Building the Kantorovich potential of three electrons on 8 sites of a square lattice

A finite lattice model has three electrons, at most one per site. The sites are A (0,0), B (1,0), C (2,0), D (0,1), E (1,1), F (2,1), G (0,2), H (1,2):

  A B C
  D E F
  G H

The Coulomb pair energy 60/r is rounded to w = 60, 42, 30, 27, 21 at squared distances r² = 1, 2, 4, 5, 8. The mean occupations are ρ = A 0.3, B 0.1, C 0.3, D 0.3, E 0.6, F 0.5, G 0.6, H 0.3. A plan is a mixture of configurations (lists of occupied sites) with these means, and V is the least mean repulsion of any plan. No quantum state with these occupations has less.

The pair energies are
   B  C  D  E  F  G  H
A 60 30 60 42 27 30 27
B    60 42 60 42 27 30
C       27 42 60 21 27
D          60 30 60 42
E             60 42 60
F                27 42
G                   60

Given any potential u on the sites, call a configuration's repulsion minus its sum of u its net energy. If c is the lowest of the 56 net energies, averaging gives V ≥ c + Σ u_i ρ_i. Start from the Fermi–Amaldi potential, 2/3 of Σ_{j≠i} w_ij ρ_j, rounded: u = A 65, B 87, C 66, D 87, E 82, F 69, G 62, H 83. The lowest is BDH, with c = 114 − 87 − 87 − 83 = −143, so V ≥ −143 + 219.9 = 76.9.

If every lowest configuration has at most k electrons in a set S, but ρ(S) > k, raising u on S by δ gains δ(ρ(S) − k), until a fuller configuration ties. Each step scans many sets for an S with a large gain. It lists the configurations that are lowest, then one that ties with them soonest and its present net energy.
1. S = EG has ρ = 1.2 but gets none from BDH. CEG has 2 there, at 105 − 66 − 82 − 62 = −105, so δ = 38/2 = 19. Now u = (65, 87, 66, 87, 101, 69, 81, 83), c = −143, V ≥ 99.7.
2. S = EFH has ρ = 1.4 but gets 1 from BDH, CEG. BFH has 2 there, at 114 − 87 − 69 − 83 = −125, so δ = 18. Now u = (65, 87, 66, 87, 119, 87, 81, 101), c = −161, V ≥ 106.9.
3. S = ADG has ρ = 1.2 but gets at most 1 from BDH, BFH, CEG, DFH. AEG has 2 there, at 114 − 65 − 119 − 81 = −151, so δ = 10. Now u = (75, 87, 66, 97, 119, 87, 91, 101), c = −171, V ≥ 108.9.
4. S = ABCDEF has ρ = 2.1 but gets 2 from AEG, BDH, CEG, DFH. BDF has 3 there, at 114 − 87 − 97 − 87 = −157, so δ = 14. Now u = (89, 101, 80, 111, 133, 101, 91, 101), c = −199, V ≥ 110.3.
5. S = ABCEFH has ρ = 2.1 but gets 2 from AEG, BDF, BDH, CEG, DFH. AFH has 3 there, at 96 − 89 − 101 − 101 = −195, so δ = 4. Now u = (93, 105, 84, 111, 137, 105, 91, 105), c = −207, V ≥ 110.7.
6. S = FG has ρ = 1.1 but gets at most 1 from AEG, AFH, BDF, BDH, CEG, DFH. AFG has 2 there, at 84 − 93 − 105 − 91 = −205, so δ = 2. Now u = (93, 105, 84, 111, 137, 107, 93, 105), c = −209, V ≥ 110.9.
7. S = EF has ρ = 1.1 but gets 1 from AEG, AFG, AFH, BDF, BFG, CEG, DFH. AEF has 2 there, at 129 − 93 − 137 − 107 = −208, so δ = 1. Now u = (93, 105, 84, 111, 138, 108, 93, 105), c = −210, V ≥ 111.

The lowest configurations can now be mixed into ρ, and such a plan attains the bound:
probability | configuration | repulsion | sum of u
0.3 | CEG | 42 + 21 + 42 = 105 | 315
0.2 | AEG | 42 + 30 + 42 = 114 | 324
0.2 | DFH | 30 + 42 + 42 = 114 | 324
0.1 | AFH | 27 + 27 + 42 = 96 | 306
0.1 | BDF | 42 + 42 + 30 = 114 | 324
0.1 | EFG | 60 + 42 + 27 = 129 | 339
Hence V = 0.3·105 + 0.2·114 + 0.2·114 + 0.1·96 + 0.1·114 + 0.1·129 = 111, which is 53.82 below the mean field, Σ_{i<j} w_ij ρ_i ρ_j = 164.82. Relative to that 53.82, the gap was 63% initially, 7.6% after step 2, 1.3% after step 4 and 0.19% after step 6.